An electron and a repulsive charge in a hard sphere with a magnetic field

In atomic units and without spin, H = ½(p + A)² + 1/r, with A = 2(−y, x, 0), in the continuum ball r < 2, with ψ = 0 at its wall. Enclose E, the lowest level with L_z = −1 and even parity in z. Levels are counted within that sector.

Bounds are rounded outwards (lower ones and floors down, upper ones up). Gaps come from the printed numbers.

Split off U = 2(x² + y²), which is at least 0 in the ball. The rest, including 2L_z, separates, and local energies bound its first levels:
level | orbital | at least
1 | 2p | 1.430
2 | 4f | 4.858
3 | 3p | 6.619

Try f = r(2 − r)Y(1, −1), where Y(ℓ, m) are normalized spherical harmonics with Condon–Shortley signs.
  (x² + y²)Y(1, −1) = r²[(4/5)Y(1, −1) − (2√14/35)Y(3, −1)], and ⟨r²⟩ = 5/3.
With ⟨½p²⟩ = 21/8 and ⟨1/r⟩ = 7/8, E ≤ 2.625 + 0.875 − 2 + 8/3 ≤ 4.167, and the variance is 5.281. Temple's bound E ≥ ⟨H⟩ − variance/(ρ − ⟨H⟩) needs a floor ρ under level 2 but above ⟨H⟩, and 4.858 is one.

To raise it, replace U by sU, so that every level rises with s. A floor ρ for one level then stays valid at larger s. There, each negative root of (H − ρ)v = μ(H − ρ)²v in a basis gives a floor ρ + 1/μ for one of the levels below (Lehmann). With 56 polynomials, and each s chosen beforehand from their Ritz values:
s | floor used | new floors, from level 1 | seconds, given the matrices
0.9 | 6.619 for level 3 | 3.399, 6.545 | 0.003
With ρ = 6.545 as the floor for level 2, the single function f gives E ≥ 4.1667 − 5.281/2.378 ≥ 1.9. Four orthogonal functions, each normalized, do better:
function | row of H | row of H² | coefficient
r(2 − r)Y(1, −1) | 4.1667, 1.6267, −0.7878, 0 | 22.642, 31.172, −10.904, −4.619 | 20
r(2 − r)(r − 5/4)Y(1, −1) | 1.6267, 9.8309, −0.6102, −0.5863 | 31.172, 141.098, −15.240, −21.985 | −4
r³(2 − r)Y(3, −1) | −0.7878, −0.6102, 8.0240, 3.4642 | −10.904, −15.240, 94.551, 154.268 | 4
r³(2 − r)(r − 3/2)Y(3, −1) | 0, −0.5863, 3.4642, 17.7375 | −4.619, −21.985, 154.268, 588.528 | −1
That mixture has ⟨H⟩ ≈ 1570.8983/433 ≈ 3.6279, ⟨H²⟩ ≈ 5945.968/433 ≈ 13.732 and variance 0.570, so 3.43 ≤ E ≤ 3.63.

Lehmann's lower bound is Temple's for the best mixture. Here it and Ritz's upper bound use polynomials in r, x, y and z that vanish at the wall, and Δ ≈ 3.12 is the distance to level 2.
degree | functions | Lehmann from 4.858 | Lehmann from 6.545 | Ritz | gap/Δ | seconds, given the matrices
2 | 1 | −3.5 | 1.9 | 4.2 | 0.74 | 0.003
3 | 2 | 2.86 | 3.38 | 3.74 | 0.12 | 0.002
4 | 4 | 2.99 | 3.41 | 3.65 | 0.077 | 0.003
5 | 6 | 3.546 | 3.576 | 3.591 | 0.0048 | 0.003
6 | 9 | 3.560 | 3.5798 | 3.5871 | 0.0023 | 0.003
8 | 16 | 3.58499 | 3.58527 | 3.58546 | 6.1e-5 | 0.003
10 | 25 | 3.5854313 | 3.5854331 | 3.5854344 | 4.2e-7 | 0.003

The best function has ⟨x² + y²⟩ ≈ 0.917 (f has 1.33), and its largest weights are 0.9625 on Y(1, −1), 0.0369 on Y(3, −1), 5.0e-4 on Y(5, −1) and 3.1e-6 on Y(7, −1) (uncertified).

Scaling the applied field:
factor | steps in s | level 2's floor before | after | lower | upper
0.1 | 0 | 6.658 | 6.658 | 3.25561 | 3.25562
0.3 | 0 | 6.258 | 6.258 | 3.05432 | 3.05433
0.7 | 1 | 5.458 | 6.428 | 3.17306 | 3.17307
1 | 1 | 4.858 | 6.545 | 3.58543 | 3.58544
1.3 | 2 | 4.258 | 7.123 | 4.13756 | 4.13757